Moment hierarchy for a compass–Heisenberg-type model on the stacked kagome lattice, K = (−1, −1), J = −0.3

Spins 1/2 with Pauli matrices σ = (X, Y, Z) sit on the infinite stacked kagome lattice (identical layers directly above each other). Its 3D cell has three sites (A1 to A3), and A2(1,−1,0) is A2 shifted by (1,−1,0) cells. Each cell's nine bonds form two symmetry classes:
class 1, K₁ = −1: x-bonds A1–A2, A1–A2(1,−1,0), A1–A3, A1–A3(0,−1,0), A2–A3, A2–A3(−1,0,0) (in a layer, making sheets)
class 2, K₂ = −1: y-bonds A1–A1(0,0,1), A2–A2(0,0,1), A3–A3(0,0,1) (between layers, making chains)
H = Σ K σᵞᵢσᵞⱼ + J Σ σᵢ·σⱼ counts each bond once, with J = −0.3. Here γ is the bond's own axis. Bound the ground-state energy per site, e.

Bounds and proved ranges are rounded outwards (lower ends down, upper ends up), and a tiny safety margin can shift even round values. Gaps and percentages come from the printed numbers.

Let k₁, k₂ be the means of ⟨σᵞσᵞ⟩ over each class and c₁, c₂ those of ⟨σ·σ⟩ over each class. Then e = −2k₁ − k₂ − 0.6 c₁ − 0.3 c₂. One bond is diagonal in Bell states, with levels 1.9, 0.7, −1.3, −1.3. Term by term, e ≥ −3 × 1.3 = −3.9000.

Any state bounds e from above. These repeat a unit along the given cell vectors, perhaps with commuting or disjoint gates on top, so that interval arithmetic can evaluate them on the infinite lattice.
optimized unit | repeated by | e ≤
three unentangled spins | (1,0,0) (0,1,0) (0,0,1) | −2.9 + 10⁻⁶
three spins with 9 commuting gates exp(−iθSᶻSᶻ), one a bond, in local axes | (1,0,0) (0,1,0) (0,0,1) | −2.9452
one 15-site cluster | (1,0,1) (1,−1,−1) (0,1,−3) | −2.9371
one 15-site cluster joined by five 3-site gates | (1,0,1) (1,−1,−1) (0,1,−3) | −2.9371

The matrix ⟨P†Q⟩ over any list of operators is positive semidefinite in every state. A ground state averaged over symmetries keeps its energy, so entries can be equated under translations and 24 point operations, and many vanish or coincide by spin symmetries and time reversal. Optimizing over the remaining entries, or moments, is a semidefinite program, whose dual certificate is verified in interval arithmetic. The list is centred on A1, with 1 included, and reach is the sum of an operator's sites' distances from the centre, in bonds. For example, with A1, A2, A1(0,0,1), A3 as sites 0 to 3, the matrix's real part includes
P \ Q | X₀ | X₁ | X₂ | iZ₀Y₂ | iZ₀Y₃
X₀ | 1 | k₁ | ⟨X₀X₂⟩ | k₂ | ⟨Y₀Y₃⟩
X₁ | k₁ | 1 | ⟨X₁X₂⟩ | 0 | 0
X₂ | ⟨X₀X₂⟩ | ⟨X₁X₂⟩ | 1 | −⟨Z₀Z₂⟩ | 0
iZ₀Y₂ | k₂ | 0 | −⟨Z₀Z₂⟩ | 1 | ⟨Y₂Y₃⟩
iZ₀Y₃ | ⟨Y₀Y₃⟩ | 0 | 0 | ⟨Y₂Y₃⟩ | 1

rung | operators added (how many) | moments | e ≥ | relative gap to −2.9452 | uncertified k₁, k₂, c₁, c₂ | seconds
1 | X, Y, Z to reach 1 (21); H's own bond strings to reach 1 (18) | 18 | −3.0117 | 2.3% | 0.93, 0.27, 0.99, 0.95 | <0.1
2 | X, Y, Z to reach 2 (75); H's own bond strings to reach 2 (24) | 96 | −3.0117 | 2.3% | 0.93, 0.27, 0.99, 0.95 | <0.1
3 | other Pauli strings on bonds to reach 2 (48) | 120 | −2.9626 | 0.59% | 0.97, 0.13, 0.98, 0.99 | 0.1
4 | products of spins two steps apart to reach 2 (279) | 897 | −2.9540 | 0.30% | 0.97, 0.12, 0.98, 0.99 | 1
5 | three-spin products to reach 2 (405) | 897 | −2.9497 | 0.15% | 0.98, 0.11, 0.98, 0.99 | 1
6 | H's own bond strings to reach 4 (126); other Pauli strings on bonds to reach 4 (252); products of spins two steps apart to reach 3 (423); three-spin products to reach 3 (1107) | 4764 | −2.9478 | 0.088% | 0.98, 0.10, 0.98, 0.99 | 83
Three-spin products live on connected triples.

Starting from rung 5's −2.9497, each group of operators is either dropped or extended by one shell, and the extensions' gains were used to choose rung 6:
operators | e ≥ if dropped | next reach (how many) | moments | e ≥ if extended
X, Y, Z | −2.9497 | 3 (195) | 2709 | −2.9490
H's own bond strings | −2.9497 | 3 (102) | 1632 | −2.9488
other Pauli strings on bonds | −2.9497 | 3 (204) | 1845 | −2.9487
products of spins two steps apart | −2.9544 | 3 (423) | 1860 | −2.9489
three-spin products | −2.9540 | 3 (1107) | 2538 | −2.9479
Dropping products of spins two steps apart costs most, 0.0047 or 104% of that rung's gap. Of the extensions that were run, that of three-spin products gains most, 0.0018 or 40% of that rung's gap. Adding other Pauli strings on bonds gained 0.0491 at first, but none of that is lost by dropping them now.

Rung 6 raises the −3.9000 found by hand to −2.9478, with a separate certificate that isn't printed. So −2.9478 ≤ e ≤ −2.9452, which is 0.0452 to 0.0478 below the unentangled state's −2.9. Diagonalizing 12 sites with periods (1,0,1) (1,−1,−1) (0,1,−2) gives an uncertified −2.9491, which the lower bound rules out for the infinite lattice. Minimizing and maximizing a mean under rung 5 and e ≤ −2.9452 bounds it too.
symmetry-averaged mean | rung 6, uncertified | best trial state | proved range
k₁ | 0.980 | 0.984 | 0.961 to 0.990
k₂ | 0.098 | 0.090 | 0.072 to 0.142
c₁ | 0.984 | 0.984 | not run
c₂ | 0.994 | 0.992 | ≥ 0.971

At other values of J, rung 5 and a state with commuting gates, its repeating unit and angles chosen afresh for each row, give these bounds, beside the rung's uncertified means:
J | e ≥ | e ≤ | relative gap | k₁ | k₂ | c₁ | c₂
−0.9 | −4.7347 | −4.7293 | 0.11% | 0.99 | 0.07 | 0.99 | 1.00
−0.7 | −4.1383 | −4.1332 | 0.12% | 0.99 | 0.08 | 0.99 | 1.00
−0.5 | −3.5430 | −3.5383 | 0.13% | 0.98 | 0.09 | 0.99 | 1.00
−0.1 | −2.3606 | −2.3552 | 0.23% | 0.97 | 0.13 | 0.97 | 0.98
0.1 | −1.9470 | −1.9429 | 0.21% | 0.97 | 0.13 | 0.97 | −0.73
0.5 | −1.5001 | −1.4999 | 0.013% | 1.00 | 0.00 | 1.00 | −1.00